Two bosons and an impurity in a one-dimensional trap

Two identical bosons A of mass 3 and an atom B of mass 1 move on a continuous line, each in a harmonic trap with ħ = ω = 1. Pairs repel by gδ(x − x′), with g(AA) = 1 and g(AB) = 2. E is the second level of odd parity of the internal motion, without the centre of mass's ½.

Bounds are rounded outwards (lower ones down, upper ones up). Gaps come from the printed numbers.

In mass-scaled coordinates this is a plane oscillator, where a pair of reduced mass μ makes a δ line of strength γ = g√μ: 1√(3/2) = 1.2247 for AA and 2√(3/4) = 1.7321 for AB. Each ordering fills a wedge of angle φ, with cos²φ = (3/2) × (3/4)/3² = 1/8 (69.295°) for AAB and cos²φ = (3/4) × (3/4)/1² = 9/16 (41.410°) for ABA. Free levels are 2, 4, 4, 6, 6, 6, 8, 8, …, and hard cores on all three pairs give 3 + 180°/69.295° in AAB, so 4 ≤ E ≤ 5.598.

In the free states with (3, 0) and (1, 2) quanta along and across AA, √π V = 1.2247 × [[1, 0], [0, 1/2]] + 2 × 1.7321 × [[0.1455, −0.1302], [−0.1302, 0.4521]] ≈ [[1.729, −0.451], [−0.451, 2.179]], with eigenvalues 1.450 and 2.458, so first order estimates 4 + 1.450/√π = 4.818.

Weinstein weakens each line by letting it act on only n Hermite modes. With G their free resolvent, each negative eigenvalue of 1/γ + G(ε) is a level lifted above ε. Take ε = 4.1 and the mode x exp(−x²/2), which leaves 2.6 for the motion across. On one line G = Γ(−1.05)/2Γ(−0.55) = −2.7452. Between lines whose directions differ by θ, √π G = Σⱼ C(2j, j) 4⁻ʲ cos²ʲ⁻¹θ (cos²θ − 2j sin²θ)/(2j + 2 − ε):
AA and AB, θ = 69.295°: √(1/8) × [−1/2.1 + (13/16)/0.1 − (81/512)/1.9 − (205/8192)/3.9 − 0.00367/5.9 + …], so the whole series gives G = 1.5077
AB and the other AB, θ = 180° − 41.410°: −√(9/16) × [−1/2.1 + (5/32)/0.1 − (513/2048)/1.9 − 0.204/3.9 − 0.143/5.9 + …], so G = −0.3611.
On AA and the normalized sum of the AB modes (whose coupling to AA gains √2), 1/γ + G = [[0.8165 − 2.7452, 2.1322], [2.1322, 0.5774 − 2.7452 − 0.3611]], with eigenvalues −4.38 and −0.076. Of three free levels under 4.1, one can stay, so E ≥ 4.1. At 4.15, [[−0.978, 1.371], [1.371, −1.361]] lifts one of three, too few.

Rayleigh–Ritz with polynomials in each wedge's polar coordinates gives upper bounds. Gaps are relative to the shift from 4, about 0.567.
n | trial functions | lower | upper | gap | time
1 | hard cores | 4.10 | 5.60 | 265% | 80 ms
2 | 12 | 4.56 | 5.11 | 97% | 80 ms
4 | 40 | 4.56632 | 4.56656 | 0.042% | 0.10 s
8 | 84 | 4.566479 | 4.566506 | 0.0048% | 0.13 s
16 | 180 | 4.5665010 | 4.5665051 | 0.00072% | 0.27 s
32 | 288 | 4.56650436 | 4.56650504 | 0.00012% | 0.56 s
So 4.56650436 ≤ E ≤ 4.56650504. Eight modes give 4.114 without AA (whose trial ⟨V⟩ is 0.296) and 4.302 without AB (whose trial ⟨V⟩ is 0.094).

The same methods enclose the other low levels of this symmetry.
level | free | bounds (lower at n = 8) | all cores hard
lowest | 2 | [2.643055, 2.643065] | 1 + 180°/69.295° ≈ 3.598 in AAB
third | 4 | [4.909242, 4.909244] | 1 + 360°/69.295° ≈ 6.195 in AAB
fourth | 6 | [6.513343, 6.513392] | 5 + 180°/69.295° ≈ 7.598 in AAB
fifth | 6 | [6.852756, 6.852762] | 3 + 360°/69.295° ≈ 8.195 in AAB
sixth | 6 | [7.039930, 7.039933] | 1 + 540°/69.295° ≈ 8.793 in AAB

Scaling all couplings:
g(AA), g(AB) | lower at n = 16 | upper
0.1, 0.2 | 4.0783485 | 4.0783487
0.5, 1 | 4.3349455 | 4.3349464
2, 4 | 4.861561 | 4.861576
10, 20 | 5.397270 | 5.397321